Particular solutions in a convex quadrilateral

The vertices are A(0, 0), B(6, 4), C(3, 5) and D(2, 5), anticlockwise. Enclose the lowest eigenvalues of the continuum −∇² with hard walls.

Bounds are rounded outwards (lower ones down, upper ones up), and the relative error ε is rounded up.

In polar coordinates about a corner, with θ = 0 on the next side and continuous across the polygon, write [ν] = J_ν(1.49r) sin νθ. If ν is a multiple of 180°/angle, this vanishes on both adjacent sides. The sum u of the terms below solves −∇²u = 1.49²u exactly, and is fitted to be small on the walls. Every fit starts from an accurate finite-element estimate of the level.

corner | angle | terms | r, θ at (2.8, 3.4) | value there
A | 34.51° | −0.35[5.216] | 4.405, 16.8° | −0.1290
B | 52.13° | 1.59[3.453] − 1.48[6.906] | 3.256, 29.1° | 0.6756
C | 161.57° | 0.23[1.114] − 0.39[2.228] + 0.95[3.342] + 1.59[4.456] − 1.63[5.571] − 3.12[6.685] + 0.3[7.799] | 1.612, 82.9° | 0.0018
D | 111.80° | 0.82[1.610] + 1.28[3.220] + 2.3[4.830] + 2.75[6.440] | 1.789, 48.4° | 0.4536

side | u at its midpoint, corner by corner | proved bound on its size along the side
AB | −0.0667 + 0.0668 = 0.0001 | 0.0095
BC | 0.032 − 0.035 = −0.003 | 0.023
CD | −0.024 + 0.049 = 0.025 | 0.025
DA | 0.133 − 0.146 = −0.013 | 0.024

On the disc of radius 1.25 about (2.8, 3.4), the angular mean of u is 1.002 J₀(1.49r), whose square integrates to 1.002²π×1.25²(J₀² + J₁²), with J₀ = 0.304 and J₁ = 0.582 at the rim. So ‖u‖ ≥ 1.45. Then ε = (wall maximum)√area/‖u‖ ≤ 0.025√11.5/1.45 ≤ 0.059, and Moler–Payne puts a level between 1.49²/(1 ± ε), in [2.09, 2.36]. It is λ₁, since finite elements prove λ₂ ≥ 4.20. Longer sums, with the wavenumber refitted, give:

terms | relative error ε | lower | upper | time
16 | 0.052 | 2.10 | 2.35 | 0.2 s
24 | 0.0089 | 2.211 | 2.252 | 0.2 s
32 | 0.0011 | 2.2301 | 2.2351 | 0.3 s
40 | 0.00036 | 2.2318 | 2.2335 | 0.3 s
48 | 0.00019 | 2.23220 | 2.23306 | 0.4 s

With one corner left out and all 32 terms placed at the others, ε is 0.057 without C (ν = 1.114), 0.013 without B (ν = 3.453), 0.0080 without A (ν = 5.216) and 0.0071 without D (ν = 1.610).

Higher levels are enclosed in the same way, and numbered by finite-element bounds on their neighbours.

level | the one before ≤ | the next ≥ | ε, 48 terms | enclosure
2 | 2.24 | 5.86 | 0.00015 | 4.2445 to 4.2459
3 | 4.25 | 7.01 | 0.00046 | 5.9475 to 5.9531
4 | 5.96 | 8.64 | 0.00034 | 7.1146 to 7.1195